Two electrons in an elliptic quantum dot

Two electrons in a trap with frequencies 1 and 1.2 have the relative Hamiltonian H = p² + ¼[x² + 1.44y²] + λ/r on ℝ², in oscillator units, with λ = 2. E₁ ≤ E₂ ≤ … are its triplet levels that are odd in x and even in y.

Bounds, including ρ, are rounded outwards (lower ones down, upper ones up). Gaps come from the printed numbers.

At λ = 0, the levels (i + ½) + 1.2(j + ½), with i odd and j even, begin with 2.1 at (1, 0), 4.1 at (3, 0), 4.5 at (1, 2), 6.1 at (5, 0) and 6.5 at (3, 2). The tangent 2/r ≥ 3/2.19 − r²/2.19³ takes 0.3808 off each squared trap frequency, leaving modes 0.7869 and 1.0292. So E₁ ≥ 3.064 from 1.3699 + 1.5 × 0.7869 + 0.5 × 1.0292 and E₂ ≥ 4.638 from 1.3699 + 3.5 × 0.7869 + 0.5 × 1.0292.

Trial functions are rᵏ cos lθ exp(−0.275r²), with θ the angle from the x axis and |l| ≤ k ≤ D. H sends rᵏ to (l² − k²)rᵏ⁻² + λrᵏ⁻¹ + (1.1k + 1.1)rᵏ + (0.0575 − 0.11 cos²θ)rᵏ⁺², and between l = 1, 3 and 5, cos²θ has diagonal 3/4, 1/2, 1/2 and couplings 1/4 and 1/4.

Levels rise with λ, and if Eₙ₊₁ ≥ ρ, a state with mean η < ρ and variance σ² proves Eₙ ≥ η − σ²/(ρ − η). So start from E₅ ≥ 6.5, and raise λ while the Ritz value of E₄ (D = 28) stays under that.
λ | Ritz values just below η | η − σ²/(ρ − η) | from here on
0.8 | 2.59, 4.50, 4.86 | 6.4533 − (2.0×10⁻²⁵)/(6.5 − 6.4533) | E₄ ≥ 6.453

At λ = 2, take ρ = 6.453. On the lowest three Ritz vectors, each negative eigenvalue μ of H − ρ against (H − ρ)² gives one of Lehmann's lower bounds ρ + 1/μ, from E₃ down. E₁'s gap is relative to its Coulomb shift 1.17.
D | functions | E₃ | E₂ | E₁ | σ² for E₁ | gap | time
4 | 6 | [5.379, 5.421] | [5.029, 5.073] | [3.26810, 3.26829] | 0.00054 | 0.016% | 7 ms
6 | 12 | [5.40461, 5.40536] | [5.05040, 5.05129] | [3.2681543, 3.2681556] | 4.0×10⁻⁶ | 0.00011% | 10 ms
8 | 20 | [5.4051743, 5.4051816] | [5.0510115, 5.0510208] | [3.268154946, 3.268154954] | 2.1×10⁻⁸ | 6.8×10⁻⁷% | 20 ms
For E₁ alone, ρ = 4.638 would have served too. E₁'s trial state has weights 0.9931, 0.0069 in l = 1, 3, and under 0.0001 in each other l.